Ten spin-polarized electrons on Haldane's sphere at 2l = 22 with V₃ repulsion

N = 10 spin-polarized electrons share the 23 orbitals of one Landau level on a sphere, a finite shell with l = 11. That is one flux quantum above the value 2l = 2 N + 1 of the anti-Pfaffian ν = 1/2 state. With n_m the number of pairs of angular momentum 2l − m (m odd), and Haldane's pseudopotentials V_m as coefficients,
H = n₃.
Bound the ground-state energy E.

Bounds are rounded outwards (lower ones down, upper ones up). Gaps come from the printed numbers.

The 11 numbers n_m ≥ 0 sum to 45. Spread evenly over the pair states they give 6.94, the mean energy of all 1,144,066 states. The occupations 11000000000011111111000 of the L_z orbitals give E ≤ 4.17. An unrestricted determinant (0.1 s) gives E ≤ 3.94. The best vector in 27,718 occupation states (2 s) gives E ≤ 2.74. Gaps to the best upper bound are given as shares of the 4.20 gained below that mean.

Minimizing ⟨H⟩ over mean n_m, under conditions that every state obeys, bounds E from below. The rank-k density multipole has the square G_k = 10 + 2 Σ R_k(m) n_m ≥ 0, where the 6j symbol in R_k(m) = 23(−1)^m{11 11 22−m; 11 11 k} makes it a polynomial in x = (22 − m)(23 − m)/264 − 1: R₁ = x, R₂ = (264 x² + x − 88)/175.
The G_k with k ≤ 12 leave the bound at the trivial 0. So does the full linear program, which leaves a gap of 65%.

For cubic O, O†O + OO† has no three-body part, so it constrains the n_m too. Its positivity for O = a†a†a† (T1: 29 blocks up to 4×4, 30 ms) gives 0.53 (gap 53%). Adding O = a†a†a (T2: 33 blocks up to 11×11, 70 ms) gives 1.64 (gap 26%). In all, 1.64 ≤ E ≤ 2.74, with the lower bound from the run with T2, whose own certificate isn't printed.

The mean n_m for m ≤ 19 at each optimum, and the structure factor from all the unrounded n_m (uncertified):
m | x | spread evenly | linear program | + T1, T2 | best trial
1 | 0.75 | 7.65 | 6.26 | 6.73 | 6.65
3 | 0.44 | 6.94 | 0 | 1.64 | 2.73
5 | 0.16 | 6.23 | 13.67 | 10.50 | 9.46
7 | −0.09 | 5.51 | 4.53 | 4.33 | 4.85
9 | −0.31 | 4.80 | 8.00 | 8.11 | 7.21
11 | −0.50 | 4.09 | 6.33 | 4.82 | 4.55
13 | −0.66 | 3.38 | 0.28 | 2.54 | 2.96
15 | −0.79 | 2.67 | 0 | 3.23 | 3.05
17 | −0.89 | 1.96 | 0.64 | 1.73 | 1.87
19 | −0.95 | 1.25 | 5.30 | 0.73 | 1.03
G_k/10 for k = 1, …, 12, linear program: 0, 0, 0.76, 2.01, 0, 0.70, 0, 0.03, 1.86, 1.24, 1.32, 0.
+ T1, T2: 0.01, 0.13, 1.19, 1.04, 0.55, 0.36, 0.29, 0.40, 1.01, 1.54, 0.81, 0.43.
Best trial: 0.02, 0.27, 1.03, 0.99, 0.57, 0.42, 0.37, 0.49, 0.93, 1.28, 0.80, 0.48.

With the same H and other fluxes:
2l | E ≥ | E ≤
20 | 2.60 | 3.46
21 | 2.11 | 3.14
22 | 1.64 | 2.74
23 | 1.16 | 2.03
The cusp E(21) + E(23) − 2E(22) lies between −2.21 and 1.89, which leaves its sign open.